Pair binding on an eight-site piece of the triangular lattice in the repulsive Hubbard model, over a range of U

The sites, with one orbital each, lie on a triangular grid:

 1   2   3       4
   5       6   7   8

The nine nearest-neighbour bonds are 1–2–3, 6–7–8, 1–5, 2–5, 3–6, 4–7 and 4–8. The Hamiltonian is H = −t Σ hᵢⱼ + U Σ nᵢ↑nᵢ↓, where hᵢⱼ = Σσ (c†ᵢσ cⱼσ + h.c.) hops along a bond. Here t = 1, so energies are in units of t.

E(N) is the lowest energy of this finite model with N electrons, and Δ = E(14) + E(12) − 2E(13) is negative when a pair binds. What is its sign throughout 4 ≤ U ≤ 12?

Lower bounds are rounded down, and intervals where Δ's sign is proved are rounded inwards. Percentages come from the printed intervals.

The one-electron levels are −2.303, −2.115, −1, 0.254, 1 (twice), 1.303 and 1.861, so 13 free electrons leave an open shell, with one in the orbital at 1.303. Values on a grid prove nothing in between, but each E is a minimum of functions linear in U, and so is concave. It therefore lies above the chord through any two lower bounds, between their points, and below the straight line ⟨H(U)⟩ of any one trial state, whose slope is that state's number of doubly occupied sites. The lower bounds below come from verified Cholesky factorizations (the numbers of multiplets are 784 for N = 12, 224 for N = 13 and 64 for N = 14; 0.3 s in all), and the lines from the lowest state at each point, rounded upwards.

U | E(12) ≥ | line above E(12) | E(13) ≥ | line above E(13) | E(14) ≥ | line above E(14)
4 | 10.6838 | −5.442 + 4.0315U | 15.6734 | −4.4618 + 5.0339U | 20.6468 | −3.4918 + 6.0347U
6 | 18.7287 | −5.3672 + 4.0161U | 25.7220 | −4.382 + 5.0174U | 32.6981 | −3.4152 + 6.0189U
8 | 26.7535 | −5.323 + 4.0096U | 35.7488 | −4.3337 + 5.0104U | 44.7279 | −3.3658 + 6.0118U
12 | 42.7797 | −5.2741 + 4.0045U | 55.7770 | −4.2804 + 5.0048U | 68.7607 | −3.3077 + 6.0058U

The lines above the mean of E(12) and E(14) from U = 8 and 12 meet at U ≈ 9.63964, at a height of 43.9569. The rival chord, under E(13), is at 43.9586 there and clears both ends too, so Δ < 0 on that whole interval. The points were chosen one at a time, each near the middle of a long stretch that was still open. Using every interval's chords and the lines from its two ends, they decide this much:

point added | proved | share of the range left open
4 and 12 | Δ < 0 on (4, 4.39) and (11.22, 12) | 85%
8 | Δ < 0 on (4, 4.55) and (7.07, 12) | 32%
6 | Δ < 0 on (4, 12) | 0%

Repulsion alone thus binds a pair here: at U = 6, two copies of the cluster gain at least 0.0164 (in units of t) by holding 12 and 14 electrons instead of 13 each.